Chiral Rabi model with a cross-Kerr term: which of two sectors lies lower

A doublet (σz = ±1, σ₊ = σ₋† = |↑⟩⟨↓|) couples to untruncated oscillators a and b. In units of a's quantum,
H = a†a + b†b + 1.5σz + 0.1a†a b†b + (aσ₊ + a†σ₋) + (b†σ₊ + bσ₋).
E₁ is the lowest energy among the states that H connects to |0,0,↓⟩ (no quanta in a, none in b), and E₂ the same for |0,1,↓⟩. Enclose E₂ − E₁.

Bounds, which may include a small safety margin, are rounded outwards (lower ones down, upper ones up), and pivots are rounded down. Gaps come from the printed numbers.

First sector. aσ₊ annihilates |0,0,↓⟩, and b†σ₊ and a†σ₋ alternately generate |0,0,↓⟩, |0,1,↑⟩, |1,1,↓⟩, |1,2,↑⟩, |2,2,↓⟩, …. In this chain d(n) = ⟨n|H|n⟩ and β(n) = ⟨n−1|H|n⟩², counting sites from 0.
|j,j,↓⟩: d(2j) = j + j − 1.5 + 0.1j² = 0.1j² + 2j − 1.5, β(2j) = j.
|j,j+1,↑⟩: d(2j+1) = j + (j+1) + 1.5 + 0.1j(j+1) = 0.1j² + 2.1j + 2.5, β(2j+1) = j+1.
Thus d = −1.5, 2.5, 0.6, 4.7, 2.9, 7.1, 5.4, 9.7, … and β = 0, 1, 1, 2, 2, 3, 3, 4, ….

Second sector. aσ₊ annihilates |0,1,↓⟩, and b†σ₊ and a†σ₋ alternately generate |0,1,↓⟩, |0,2,↑⟩, |1,2,↓⟩, |1,3,↑⟩, |2,3,↓⟩, ….
|j,j+1,↓⟩: d(2j) = j + (j+1) − 1.5 + 0.1j(j+1) = 0.1j² + 2.1j − 0.5, β(2j) = j.
|j,j+2,↑⟩: d(2j+1) = j + (j+2) + 1.5 + 0.1j(j+2) = 0.1j² + 2.2j + 3.5, β(2j+1) = j+2.
Thus d = −0.5, 3.5, 1.7, 5.8, 4.1, 8.3, 6.7, 11, … and β = 0, 2, 1, 3, 2, 4, 3, 5, ….

In the first sector, ψ = (50, −13, 6, −1) has Σψ² = 2706 and Σdψ² = −3750 + 422.5 + 21.6 + 4.7 = −3301.2, and the links subtract 2(650√1 + 78√1 + 6√2) ≥ 1472.9, so ⟨H⟩ ≤ (−3301.2 − 1472.9)/2706 ≤ −1.764. For any weight q > 0, a link can lower the energy by at most qψ(n)² + (β/q)ψ(n−1)², by a completed square. So H ≥ diag R, with R(n) = d(n) − q(n) − β(n+1)/q(n+1) and q(0) = 0. In the second sector, q(2j) = 2j and q(2j+1) = 2(j+2) give
R(2j) = 0.1j² + 2.1j − 0.5 − 2j − 0.5 = 0.1j² + 0.1j − 1,
R(2j+1) = 0.1j² + 2.2j + 3.5 − 2(j+2) − 0.5 = 0.1j² + 0.2j − 1.
Beyond site 3, R(n) ≥ R(4) = −0.4 ≥ x = −0.996, so there the pivots of H − x, eliminated inwards by p(n) = d(n) − x − β(n+1)/p(n+1), are at least q(n). From q(4) = 4, rounding down:
p(3): 6.796 − 2/4 → 6.296
p(2): 2.696 − 3/6.296 → 2.219
p(1): 4.496 − 1/2.219 → 4.045
p(0): 0.496 − 2/4.045 → 0.001
All are positive, so E₂ ≥ −0.996 > −1.764 ≥ E₁.

Conversely, for E₂, ψ = (20, −7, 3, −1) has Σψ² = 459 and Σdψ² = −200 + 171.5 + 15.3 + 5.8 = −7.4, and the links subtract 2(140√2 + 21√1 + 3√3) ≥ 448.37, so ⟨H⟩ ≤ (−7.4 − 448.37)/459 ≤ −0.992. For E₁, q(2j) = 2j and q(2j+1) = 2(j+1) give
R(2j) = 0.1j² + 2j − 1.5 − 2j − 0.5 = 0.1j² − 2,
R(2j+1) = 0.1j² + 2.1j + 2.5 − 2(j+1) − 0.5 = 0.1j² + 0.1j.
Beyond site 3, R(n) ≥ R(4) = −1.6 ≥ x = −1.767, and from q(4) = 4:
p(3): 6.467 − 2/4 → 5.967
p(2): 2.367 − 2/5.967 → 2.031
p(1): 4.267 − 1/2.031 → 3.774
p(0): 0.267 − 1/3.774 → 0.002
Hence 0.768 ≤ E₂ − E₁ ≤ −0.992 + 1.767 = 0.775.

With more digits, and the two gaps' sum relative to the splitting of about 0.771:
last site kept | E₁ | E₂ | both gaps/splitting | decided | time
1 | [−1.90, −1.73] | [−1.001, −0.949] | 0.29 | yes | 6 ms
2 | [−1.7680, −1.7606] | [−0.9952, −0.9861] | 0.021 | yes | 7 ms
3 | [−1.76509, −1.76468] | [−0.99460, −0.99384] | 0.0015 | yes | 8 ms
4 | [−1.765065, −1.765019] | [−0.994488, −0.994419] | 1.5e-4 | yes | 7 ms
So 0.77053 ≤ E₂ − E₁ ≤ 0.77065 from the last row, against 1 without the coupling. The last row's upper states have ⟨a†a⟩ ≈ 0.0166, ⟨b†b⟩ ≈ 0.0820 and ⟨σz⟩ ≈ −0.869, against ⟨a†a⟩ ≈ 0.0233, ⟨b†b⟩ ≈ 1.13 and ⟨σz⟩ ≈ −0.784 (uncertified).

With the couplings scaled by λ:
λ | E₂ − E₁
0.25 | [0.984, 0.985]
0.5 | [0.938, 0.939]
0.75 | [0.865, 0.866]
1 | [0.770, 0.771]
1.25 | [0.660, 0.661]
1.5 | [0.545, 0.546]
2 | [0.341, 0.342]